36 particles with the Gaussian core exp(−2r²) in a periodic 2D cell

36 identical classical particles lie in a periodic cell of area 36, which is a 1 : 2 rectangle. They and their images interact by v(r) = exp(−2r²). Enclose e₀, the least value of the energy per particle e.

Bounds, including those on the frustration, are rounded outwards (lower ones down, upper ones up). Gaps come from the printed bounds.

The edges are 4.243, 8.485, and the wave exp(2πik·x) with indices (n₁ n₂) has k² = q/72, where q = 4n₁² + n₂². Take Ewald's split v = s + w with w = v and s = 0, as this Gaussian is wide, and let a hat denote the Fourier transform. Then e = b + ½ Σ s(r) + ½ Σ m ŵ(k). The first sum is over a particle's partners and images, averaged over particles, and the second over k ≠ 0, with m = |Σ exp(2πik·x)|²/1296. The constant is b = [ŵ(0) − w(0)]/2 = 0.2853982. Both sums are nonnegative, so e₀ ≥ 0.2853.

A Bravais lattice fits if its reciprocal basis has integer indices with determinant ±36. The best found are:
basis | q | first three r (partners) | ½ Σ m ŵ | e, at most
(4 4) (0 9) | 80, 81 | 1.054 (2), 1.061 (2), 1.112 (2) | 0.0161486 | 0.301547
(4 3) (0 9) | 73, 81 | 1.007 (2), 1.061 (2), 1.179 (2) | 0.018304 | 0.30371
(3 −6) (4 4) | 72, 80 | 1 (2), 1.054 (2), 1.202 (2) | 0.01909 | 0.30449
(4 2) (0 9) | 68, 81 | 0.972 (2), 1.061 (2), 1.253 (2) | 0.02164 | 0.30704
None of 304 numerical descents beats the first.

Following Delsarte and Yudin, move a function g(x) = Σ g_k cos(2πk·x)/36 from the first sum to the second. Both stay nonnegative if g lies below s summed over images and g_k ≥ −ŵ(k), and the bound rises by [g₀ − g(0)]/2. Linear programs find g, and Taylor bounds on boxes prove the inequality. Gaps are relative to the 0.0161 between b and the upper bound. Unused waves have g_k = 0, so their ½ Σ m ŵ is dropped, which is listed for the best trial on the same scale. The relaxed (dual) optimum can give an unused wave an impossible m ≤ −0.002, and the first with k² < 5.5 is named.
q up to | waves | lower bound | gap | dropped | violated | seconds
20 | 36 | no gain | – | 100% | m(3 2) = −0.012 | 0.03
45 | 74 | no gain | – | 100% | m(1 9) = −0.0041 | 0.04
80 | 128 | 0.2882 | 83% | 60% | m(2 9) = −0.049 | 0.3
160 | 256 | 0.301340 | 1.3% | under 0.1% | m(4 10) = −0.072 | 1.0 (second of two passes)
241 | 376 | 0.301488 | 0.37% | under 0.1% | m(5 12) = −0.040 | 2.4
361 | 572 | 0.301506 | 0.25% | under 0.1% | m(6 15) = −0.0059 | 5.4
So 0.301506 ≤ e₀ ≤ 0.301547.

Some waves of the best certificate, with m averaged over those related by symmetry (uncertified; 0 means zero within the solvers' tolerance):
indices | number | q | k | ŵ | ŵ + g_k | m, relaxed | m, trial
(0 1) | 2 | 1 | 0.118 | 1.47 | 1.31 | 0 | 0
(0 2) | 2 | 4 | 0.236 | 1.19 | 1.05 | 0 | 0
(1 0) | 2 | 4 | 0.236 | 1.19 | 1.05 | 0 | 0
(3 5) | 4 | 61 | 0.920 | 0.0240 | 0.00488 | 0 | 0
(0 8) | 2 | 64 | 0.943 | 0.0195 | 0.00197 | 0 | 0
(4 0) | 2 | 64 | 0.943 | 0.0195 | 0.0012 | 0 | 0
(2 7) | 4 | 65 | 0.950 | 0.0183 | 0.00205 | 0 | 0
(4 1) | 4 | 65 | 0.950 | 0.0183 | 0.0011 | 0 | 0
(1 8) | 4 | 68 | 0.972 | 0.0149 | 0.00075 | 0 | 0
(4 2) | 4 | 68 | 0.972 | 0.0149 | 0.00044 | 0 | 0
(3 6) | 4 | 72 | 1.000 | 0.0113 | 0 | 0.0020 | 0
(4 3) | 4 | 73 | 1.007 | 0.0105 | 0 | 0.0015 | 0
(2 8) | 4 | 80 | 1.054 | 0.00653 | 0 | 0.010 | 0
(4 4) | 4 | 80 | 1.054 | 0.00653 | 0 | 0.48 | 0.50
(0 9) | 2 | 81 | 1.061 | 0.00610 | 0 | 0.98 | 1
(1 9) | 4 | 85 | 1.087 | 0.00463 | 0 | 0.0051 | 0
(3 7) | 4 | 85 | 1.087 | 0.00463 | 0 | 0.0029 | 0
(4 5) | 4 | 89 | 1.112 | 0.00352 | 0 | 0.51 | 0.50
(2 9) | 4 | 97 | 1.161 | 0.00204 | 0.0013 | 0 | 0
(0 10) | 2 | 100 | 1.179 | 0.00166 | 0.00064 | 0 | 0

The infinite triangular crystal has e = 0.301194. This cell provably frustrates it, by between 0.00031 and 0.00036 per particle.